Sharing out the kinetic energy in Be₄H₂¹⁷⁺ as a piece of the body-centred cubic lattice

Nuclei 1–6, of charges 4, 4, 1, 1, 4, 4, are fixed at (0,1,0), (1,0,1), (1,2,1), (2,1,0), (2,3,0) and (3,2,1), in units of 0.6/√3. An electron in ℝ³, at distances r₁, …, r₆ from them, has H = −½Δ − 4/r₁ − 4/r₂ − 1/r₃ − 1/r₄ − 4/r₅ − 4/r₆ in atomic units. How well do fragments of fewer than 6 nuclei bound its ground energy E from below?

Bounds are rounded outwards (lower ones down, upper ones up). Gaps, and the percentages of them closed, come from the printed bounds.

The point group C₂h makes the sites within {1,2,5,6} and {3,4} equivalent. The distances are
site | to 1 | to 2 | to 3 | to 4 | to 5 | to 6
1 | 0 | 0.6 | 0.6 | 0.693 | 0.980 | 1.15
3 | 0.6 | 0.693 | 0 | 0.6 | 0.6 | 0.693

If H is an average of Hamiltonians with charges on fewer sites, E is at least the average of their ground energies, since H's ground state is a trial state for each of these fragments. If each fragment's weight is shared among its images under C₂h, it's enough to match the total charges 16 on {1,2,5,6} and 2 on {3,4}. Single atoms do best with charge 18 each and the weights 8/9 and 1/9, which gives E ≥ −162. For more sites, a search with linear programs picks weights, and charges in steps of 1. Beyond pairs it skips some sets of sites, favouring the most spread out. Pairs are certified in spheroidal coordinates, larger fragments by Birman–Schwinger.

With nearest-neighbour pairs:
−½Δ − 9/r₁ − 9/r₂ (sites 0.6 apart) ≥ −57.00, weight 8/9
−½Δ − 9/r₃ − 9/r₄ (sites 0.6 apart) ≥ −57.00, weight 1/9
The charges add up: (8/9)(18) = 16 on {1,2,5,6}; (1/9)(18) = 2 on {3,4}. So E ≥ −(8/9)(57.00) − (1/9)(57.00) ≥ −57.00.

With all pairs:
−½Δ − 9/r₁ − 9/r₆ (sites 1.15 apart) ≥ −48.38, weight 8/9
−½Δ − 9/r₃ − 9/r₄ (sites 0.6 apart) ≥ −57.00, weight 1/9
The charges add up: (8/9)(18) = 16 on {1,2,5,6}; (1/9)(18) = 2 on {3,4}. So E ≥ −(8/9)(48.38) − (1/9)(57.00) ≥ −49.34.

With triples:
−½Δ − 5/r₁ − 5/r₂ − 6/r₅ (sites 0.6, 0.980, 1.15 apart) ≥ −28.88, weight 4/9
−½Δ − 6/r₁ − 6/r₂ − 7/r₅ ≥ −37.14, weight 2/9
−½Δ − 7/r₁ − 6/r₄ − 7/r₅ (sites 0.693, 0.980, 0.693 apart) ≥ −41.92, weight 1/3
The charges add up: (4/9)(16) + (2/9)(19) + (1/3)(14) = 16 on {1,2,5,6}; (1/3)(6) = 2 on {3,4}. So E ≥ −(4/9)(28.88) − (2/9)(37.14) − (1/3)(41.92) ≥ −35.07.

With quadruples:
−½Δ − 4/r₁ − 4/r₂ − 4/r₅ − 4/r₆ (sites 0.6, 0.980, 1.15, 1.15, 0.980, 0.6 apart) ≥ −24.88, weight 1/4
−½Δ − 5/r₁ − 5/r₂ − 5/r₅ − 5/r₆ ≥ −33.22, weight 1/2
−½Δ − 4/r₁ − 4/r₃ − 4/r₄ − 4/r₆ (sites 0.6, 0.693, 1.15, 0.6, 0.693, 0.6 apart) ≥ −29.89, weight 1/4
The charges add up: (1/4)(16) + (1/2)(20) + (1/4)(8) = 16 on {1,2,5,6}; (1/4)(8) = 2 on {3,4}. So E ≥ −(1/4)(24.88) − (1/2)(33.22) − (1/4)(29.89) ≥ −30.31.

All 6 nuclei together, with 13 Sturmian shells each, give −28.793 ≤ E ≤ −28.713 in 2.6 s. Gaps are measured from −28.713.
fragments | site sets tried | lower | gap/(−E) | previous gap closed | added time
atoms | 2 | −162 | 464% | – | –
nearest-neighbour pairs | 3 | −57.00 | 99% | 79% | 0.1 s
all pairs | 6 | −49.34 | 72% | 27% | 0.3 s
triples | 5 | −35.07 | 22% | 69% | 13 s
quadruples | 6 | −30.31 | 5.6% | 75% | 26 s

By weight, the chosen pairs are 1.09 apart, against 0.749 over all 15 pairs. Searching again without one pair and its equivalents takes −49.34 to −50.60 for {1,6} and −49.70 for {3,4}. The pair bound lets each fragment choose its own state, with these uncertified moments:
state | ⟨−½Δ⟩ | ⟨1/r⟩ at 1,2,5,6 | ⟨1/r⟩ at 3,4
{1,6}, charges 9, 9 | 40.3 | 4.92 | –
{3,4}, charges 9, 9 | 36.3 | – | 5.18
all 6 | 6.9 | 1.97 | 2.04
On average they pay 39.9 of kinetic energy for 89.2 of attraction, where the real state pays 6.9 for 35.6.